Temple's bound by hand for the lowest Pᵉ level of charges −2, −1, +6 with masses 3, 1, 12

Particles 1, 2 and 3 have charges −2, −1, +6 and masses 3, 1, 12, and move in continuous space. With ħ = 1,
H = p₁²/6 + p₂²/2 + p₃²/24 − 12/r₁ − 6/r₂ + 2/r₁₂,
where r₁ and r₂ are measured from particle 3 and p₃ = −p₁ − p₂.
The Pᵉ sector has L = 1 and even parity. It has no s orbitals, so its continuum starts at E∞ = −43.2, the 2p energy of the pair (1, 3), whose reduced mass is 2.4. Enclose its lowest level E₁ with a single exponential, relative to the binding energy B = E∞ − E₁.

Bounds are rounded outwards (lower ones down, upper ones up). Gaps and the final percentages come from the printed numbers.

Removing the recoil. Particle 3's kinetic energy and a share of particle 1's attraction form a hydrogenic problem, with no s wave in this sector, so p₃²/24 − 2.4/r₁ ≥ −12 × 2.4²/8. That leaves an atom with a fixed centre:
H ≥ H′ = p₁²/6 + p₂²/2 − 9.6/r₁ − 6/r₂ + 2/r₁₂ − 8.64

The next level. Removing the positive term 2/r₁₂ lowers the first levels to −47.7 (2p2p), −45.2 (2p3p), −44.325 (2p4p) and −43.92 (2p5p). On 2p2p, 2p3p and 2p4p, r₁₂ has the matrix D ≈ [0.85448, −0.28986, −0.12055; −0.28986, 2.0928, −0.62403; −0.12055, −0.62403, 3.8387], and by Cauchy–Schwarz 1/r₁₂ is at least the operator that is D⁻¹ on them and 0 elsewhere (Bazley's projection). Adding 2D⁻¹ to their energies gives [−45.2081, 0.3872, 0.1412; 0.3872, −44.1355, 0.1852; 0.1412, 0.1852, −43.7694], with eigenvalues −45.3372, −44.1391 and −43.6367. 2p5p and the higher states stay put, so, rounding down, E₂ ≥ −44.14. With no level in between, (H − E₁)(H + 44.14) ≥ 0, which is Temple's E₁ ≥ ⟨H⟩ − σ²/(−44.14 − ⟨H⟩) for a state with ⟨H⟩ < −44.14 and variance σ².

An uncorrelated function. Take φ = A exp(−14.4r₁ − 1.1r₂), with wⱼ = xⱼ + iyⱼ, A = w₁z₂ − z₁w₂ and θᵢ the angle at particle i:
Hφ/φ ≈ −43.85542 − 217/(60r₂) + 2/r₁₂ − 1.32 cos θ₃.
Here ⟨1/r₂⟩ = 0.55, ⟨1/r₁₂⟩ ≈ 0.54688 and ⟨cos θ₃⟩ = 0, so ⟨H⟩ ≈ −43.85542 − 1.98917 + 1.09376 = −44.75083, which rounds up to −44.750. Also ⟨1/r₁₂²⟩ ≈ 0.39680, ⟨1/r₂²⟩ = 121/300, ⟨1/(r₂r₁₂)⟩ ≈ 0.39763, ⟨cos² θ₃⟩ = 0.2 and ⟨cos θ₃/r₁₂⟩ ≈ 0.013451. The covariances of 1/r₂, 1/r₁₂ and cos θ₃ are
[0.1008, 0.09685, 0; 0.09685, 0.09772, 0.01345; 0, 0.01345, 0.2000].
Weighted by the coefficients in Hφ/φ, the diagonal gives 1.3185 + 0.3909 + 0.3485 and the cross terms −1.4721, so σ² ≈ 0.586. Subtracting 0.586/0.61 gives −45.711 ≤ E₁ ≤ −44.750.

A correlated function. Take φ = A exp(−14.4r₁ − 0.9r₂ − 0.2r₁₂):
Hφ/φ ≈ −43.6654 − 4.05/r₂ + 38/(15r₁₂) − 0.96 cos θ₁ − 0.18 cos θ₂ − 1.08 cos θ₃.
Here ⟨1/r₂⟩ ≈ 0.5494, ⟨1/r₁₂⟩ ≈ 0.5474, ⟨cos θ₁⟩ ≈ 0.06215, ⟨cos θ₂⟩ ≈ 0.9943 and ⟨cos θ₃⟩ ≈ 0.01381, so ⟨H⟩ ≈ −43.6654 − 2.2251 + 1.3867 − 0.0597 − 0.1790 − 0.0149 = −44.7574, which rounds up to −44.757. The covariances of 1/r₂, 1/r₁₂, cos θ₁, cos θ₂ and cos θ₃ are
[0.1003, 0.09685, 0.01345, −0.002745, −3.813e-5; 0.09685, 0.09828, −1.687e-4, −0.002699, 0.01345; 0.01345, −1.687e-4, 0.1996, −3.748e-4, −0.1979; −0.002745, −0.002699, −3.748e-4, 2.062e-4, −3.813e-4; −3.813e-5, 0.01345, −0.1979, −3.813e-4, 0.2001].
Weighted by the coefficients in Hφ/φ, the diagonal gives 1.645 + 0.631 + 0.184 + 0.000007 + 0.233 and the cross terms −2.368, so σ² ≈ 0.325. Subtracting 0.325/0.617 gives −45.284 ≤ E₁ ≤ −44.757.

For scale, a separate calculation with 111 Hylleraas terms gives −45.0959810 ≤ E₁ ≤ −45.0959738, whose upper end gives B ≈ 1.90. These are several choices of exp(−αr₁ − βr₂ + γr₁₂), some tuned on a coarse grid:
choice | α, β, γ | E₁ ≤ | σ² | E₁ ≥ | gap/B
hydrogenic | 14.4, 36/13, 0 | −44.6745 | 3.417 | −51.07 | 3.4
tuned for ⟨H⟩ at γ = 0 | 14.4, 1.9, 0 | −45.075 | 0.8246 | −45.957 | 0.46
tuned for Temple at γ = 0 | 14.4, 1.1, 0 | −44.750 | 0.586 | −45.711 | 0.51
tuned for ⟨H⟩ | 14.4, 1.6, −0.3 | −45.092 | 0.203 | −45.306 | 0.11
tuned for Temple | 14.4, 0.9, −0.2 | −44.757 | 0.325 | −45.284 | 0.28
exact cusps | 14.4, 36/13, 0.75 | −44.840 | 9.22 | −58.1 | 7.0

One more term, ψ = (1 + t f) A exp(−14.4r₁ − 0.9r₂ − 0.2r₁₂), with t chosen for the lower bound:
f | t | E₁ ≤ | σ² | E₁ ≥ | gap/B
r₁₂ | 0.017 | −44.743 | 0.324 | −45.281 | 0.28
The table leaves out f = r₁₂², r₁r₂ cos θ₃, (r₁ − r₂)², r₁r₂, r₁, r₂, r₂² and (r₁₂ − r₂), each of which removes under 3% of the lower bound's error. For f = r₁₂, in Lehmann's form, E₁ ≥ −44.14 + ‖(H + 44.14)ψ‖²/⟨ψ|H + 44.14|ψ⟩ ≈ −44.14 − (0.7056 + 2.088t + 6.591t²)/(0.6173 + 1.988t + 1.285t²), which at t = 0.017 is at least −45.281.

Measured from −45.0959738, that function's upper bound is 19% of B higher and its lower bound 9.7% lower, against 140% without repulsion. Bazley's small matrix itself gives E₁ ≥ −45.338, which is 13% lower.